Proving the ground-state spin of a seven-site piece of the triangular lattice as a site energy varies

The sites, with one orbital each, lie on a triangular grid:

   1   2
 3   4   5   6
           7

The 10 nearest-neighbour bonds are 1–2, 3–4–5–6–7, 1–3, 1–4, 2–4, 2–5 and 5–7. The Hamiltonian is H = −t Σ hᵢⱼ + U Σ nᵢ↑nᵢ↓ + V Σ (nᵢ − 1)(nⱼ − 1), where hᵢⱼ = Σσ (c†ᵢσ cⱼσ + h.c.) hops along a bond. Here t = −1, U = 8 and V = 3 on the bonds, so energies are in units of |t|.

Let H(λ) be this Hamiltonian with the energy of sites 6 and 7 lowered by λ. E(S) is the finite model's lowest energy with six electrons and total spin S. Which spin is lowest at each point of 0 ≤ λ ≤ 1.5?

Lower bounds are rounded down, intervals where the spin is proved are rounded inwards, and those that contain a crossing outwards. Percentages come from the printed intervals.

Values on a grid prove nothing in between, but each E is a minimum of functions linear in λ, and so is concave. It therefore lies above the chord through any two lower bounds, between their points, and below the straight line ⟨H(λ)⟩ of any one trial state, whose slope is that state's occupation of the shifted sites, with a minus sign. The lower bounds below come from verified Cholesky factorizations (the numbers of multiplets are 490 for S = 0 and 588 for S = 1; 0.7 s in all), and the lines from the lowest state at each point, rounded upwards.

λ | E(0) ≥ | line above E(0) | E(1) ≥ | line above E(1) | other spins ≥
0 | −5.2935 | −5.2934 − 1.5439λ | −5.3906 | −5.3905 − 1.6048λ | −4.8056
0.5 | −6.1879 | −5.1889 − 1.9977λ | −6.2180 | −5.3667 − 1.7023λ | −5.6511
0.62 | −6.4278 | −5.1872 − 2.0007λ | −6.4235 | −5.355 − 1.7232λ | −5.8605
1.5 | −8.1974 | −5.1664 − 2.0205λ | −7.9978 | −5.229 − 1.8457λ | −7.4570

The lines above E(0) from λ = 0.62 and 1.5 meet at λ ≈ 1.0505, at a height of −7.2889. The nearest rival chord, under E(1), is at −7.1937 there and clears both ends too, so S = 0 on that whole interval. Between λ = 0.5 and 0.62, the chord under E(0) minus the line −5.3667 − 1.7023λ above E(1) goes from 0.02995 to −0.005674, which gives S = 1 from 0.5 up to 0.600. Between λ = 0.62 and 0.5, the chord under E(1) minus the line −5.1872 − 2.0007λ above E(0) goes from 0.004134 to −0.03045, which gives S = 0 from 0.62 down to 0.6057. The points were chosen one at a time, each near the middle of a long stretch that was still open. Using every interval's chords and the lines from its two ends, they decide this much:

point added | proved | share of the range left open
0 and 1.5 | S = 1 on (0, 0.29); S = 0 on (0.8, 1.5) | 34%
0.5 | S = 1 on (0, 0.597); S = 0 on (0.639, 1.5) | 2.8%
0.62 | S = 1 on (0, 0.6039); S = 0 on (0.6057, 1.5) | 0.12%

The triplet and the singlet cross somewhere in 0.6039 ≤ λ ≤ 0.6057. At λ = 0.62 their lines' slopes are −1.7232 and −2.0007, so raising λ favours the singlet.